²¹Ne in the p1/2–s1/2–d5/2 shell model with a Gaussian force, spin 1/2

²¹Ne is modelled as four protons and five neutrons outside an inert ¹²C core, in the finite basis of the orbits 0p1/2, 1s1/2 and 0d5/2 at ε = 0, 3.1 and 3.9 MeV. They interact only through the force v exp(−r₁₂²/(0.8 b)²), for oscillator orbitals of length b, with v = −48, −32, 0 and 0 MeV in triplet-even, singlet-even, triplet-odd and singlet-odd states. Bound E, the lowest of the 528 levels with spin I = 1/2 and either parity.

Bounds are rounded outwards (lower ones down, upper ones up). Gaps come from the printed numbers, and each set of other percentages is rounded to sum to 100%, counting any unlisted rest.

Diagonal elements of the interaction V, in MeV:
p1/2–p1/2, J = 0, 1: −1.22, −2.45
p1/2–s1/2, J = 0, 1: −2.72, −1.81 (T = 0) and 0, −0.60 (T = 1)
p1/2–d5/2, J = 2, 3: −2.60, −2.02 (T = 0) and −0.03, −0.97 (T = 1)
s1/2–s1/2, J = 0, 1: −1.65, −2.47
s1/2–d5/2, J = 2, 3: −0.83, −2.08 (T = 0) and −0.83, 0 (T = 1)
d5/2–d5/2, J = 0…5: −1.87, −1.59, −0.57, −1.15, −0.30, −2.24
Between J = 0 pairs in p1/2, s1/2, d5/2, V ≈ [−1.22, −0.35, −1.24; −0.35, −1.65, −0.61; −1.24, −0.61, −1.87].

Average over all determinants of protons (p1/2)² (s1/2)², neutrons (p1/2)² (s1/2)² (d5/2)¹. Pair counts times means of the unrounded V, isospin 0 then 1, are 3·(−2.4504) + 3·(−1.2220) for p1/2–p1/2, 4·(−2.0405) + 12·(−0.4534) for p1/2–s1/2, 1·(−2.2611) + 3·(−0.5804) for p1/2–d5/2, 3·(−2.4696) + 3·(−1.6464) for s1/2–s1/2 and 1·(−1.5622) + 3·(−0.3472) for s1/2–d5/2. With Σε = 16.3, this centroid, taken without regard to spin, is −27.27.

H is the sum over 36 pairs of V + (ε₁ + ε₂)/8, whose lowest eigenvalues, with their (J, T), are at least −3.047 (1⁺, 0), −2.573 (0⁺, 1), −2.334 (0⁻, 0) and −2.109 (2⁻, 0). So E ≥ 36·(−3.047) ≥ −109.70. By Sasaki's bound one pair state holds at most (9 − 1)/2 = 4 pairs, so filling the multiplets gives E ≥ 12·(−3.047) + 12·(−2.573) + 4·(−2.334) + 8·(−2.109) ≥ −93.65.

Minimizing ⟨H⟩ over two-body density matrices that obey necessary conditions gives a lower bound. Coupled to good angular momentum, the matrix has 30 entries, with ⟨I²⟩ = 3/4 and ⟨T²⟩ ≥ 3/4. D, Q and G require ⟨O†O⟩ ≥ 0 for O = aa, a†a† and a†a, and T1 and T2 require ⟨O†O + OO†⟩ ≥ 0 for a†a†a† and a†a†a, in blocks labelled by the rank, parity and isospin of O. Where a row's optimum clearly violates a block not yet imposed, one is named.
conditions | blocks, largest size | E ≥ | gap | violated eigenvalue | time
D | 16, 3 | −82.21 | 1601% | G(1⁺, 0): −5.5 | 20 ms
DQ | 32, 3 | −77.15 | 1453% | G(1⁺, 0): −3.5 | 40 ms
DG | 36, 3 | −32.65 | 148% | Q(0⁺, 1): −0.073 | 40 ms
DQG | 52, 3 | −32.44 | 142% | T2(3/2⁺, 1/2): −0.15 | 60 ms
+T1 | 75, 8 | −32.07 | 131% | T2(3/2⁺, 1/2): −0.12 | 0.1 s
+T2 | 102, 24 | −30.63 | 89% | – | 0.2 s
From above, diagonalization in the better parity sector (3,188 states, 0.4 s) gives −27.60. So −30.63 ≤ E ≤ −27.60 MeV, with the lower bound from the +T2 row, whose own certificate isn't printed. Gaps to that upper bound are shares of 3.41 MeV, the depth of V's lowest eigenvalue.

In the trial state, the DQG certificate's squares make up its gap of 4.84 MeV (G 60%, D 35%, Q 5%). Of its 20 G blocks, these matter most. Listed, from unrounded values, are the lowest eigenvalue at the DQ optimum, the MeV lost if the block is dropped, its squares' value in the trial state, and the main transitions in its leading square.
block | eigenvalue | loss | value | transitions
(1⁺, 0) | −3.54 | 0.97 | 0.61 | 65% d5/2→d5/2, 35% p1/2→p1/2
(1⁺, 1) | −1.35 | 0.69 | 0.94 | 60% p1/2→p1/2, 22% s1/2→s1/2, 18% d5/2→d5/2
(3⁻, 0) | −2.05 | 0.54 | 0.26 | 89% d5/2→p1/2, 11% p1/2→d5/2
(3⁺, 0) | −1.77 | 0.41 | 0.72 | 53% d5/2→s1/2, 41% d5/2→d5/2, 6% s1/2→d5/2
(1⁻, 0) | −3.21 | 0.19 | 0.12 | 87% s1/2→p1/2, 13% p1/2→s1/2
(2⁺, 0) | −1.82 | 0.047 | 0.15 | 75% d5/2→s1/2, 21% s1/2→d5/2
(2⁻, 0) | −1.92 | 0.046 | 0.02 | 99% d5/2→p1/2
(0⁻, 1) | −0.89 | 0.035 | 0.08 | 87% s1/2→p1/2, 13% p1/2→s1/2

The orbits' occupations (uncertified), and the number of pairs in the fullest J = 0 isotriplet:
optimum | p1/2 | s1/2 | d5/2 | pairs
DQ | 2.33 | 1.67 | 5.00 | 23.83
DQG | 3.69 | 2.71 | 2.60 | 3.15
+T1 | 3.77 | 2.64 | 2.60 | 3.25
+T2 | 3.83 | 3.16 | 2.01 | 3.00
diagonalization | 3.90 | 2.44 | 2.66 | 2.94

The lowest level of each of these spins, with the same H, has these two lower bounds and upper bound:
I | DQG | +T2 | E ≤
1/2 | −32.44 | −30.63 | −27.60
3/2 | −32.33 | −30.48 | −27.71
5/2 | −32.09 | −30.18 | −28.77
7/2 | −31.72 | −29.72 | −26.94
9/2 | −31.21 | −29.01 | −26.41
11/2 | −30.50 | −27.98 | −25.35
13/2 | −29.52 | −26.64 | −24.14
These figures can't order I = 1/2, 3/2, 7/2 or 9/2 against I = 5/2. Above the I = 5/2 level, I = 11/2 lies at 0.79 to 4.83 and I = 13/2 lies at 2.13 to 6.04 MeV.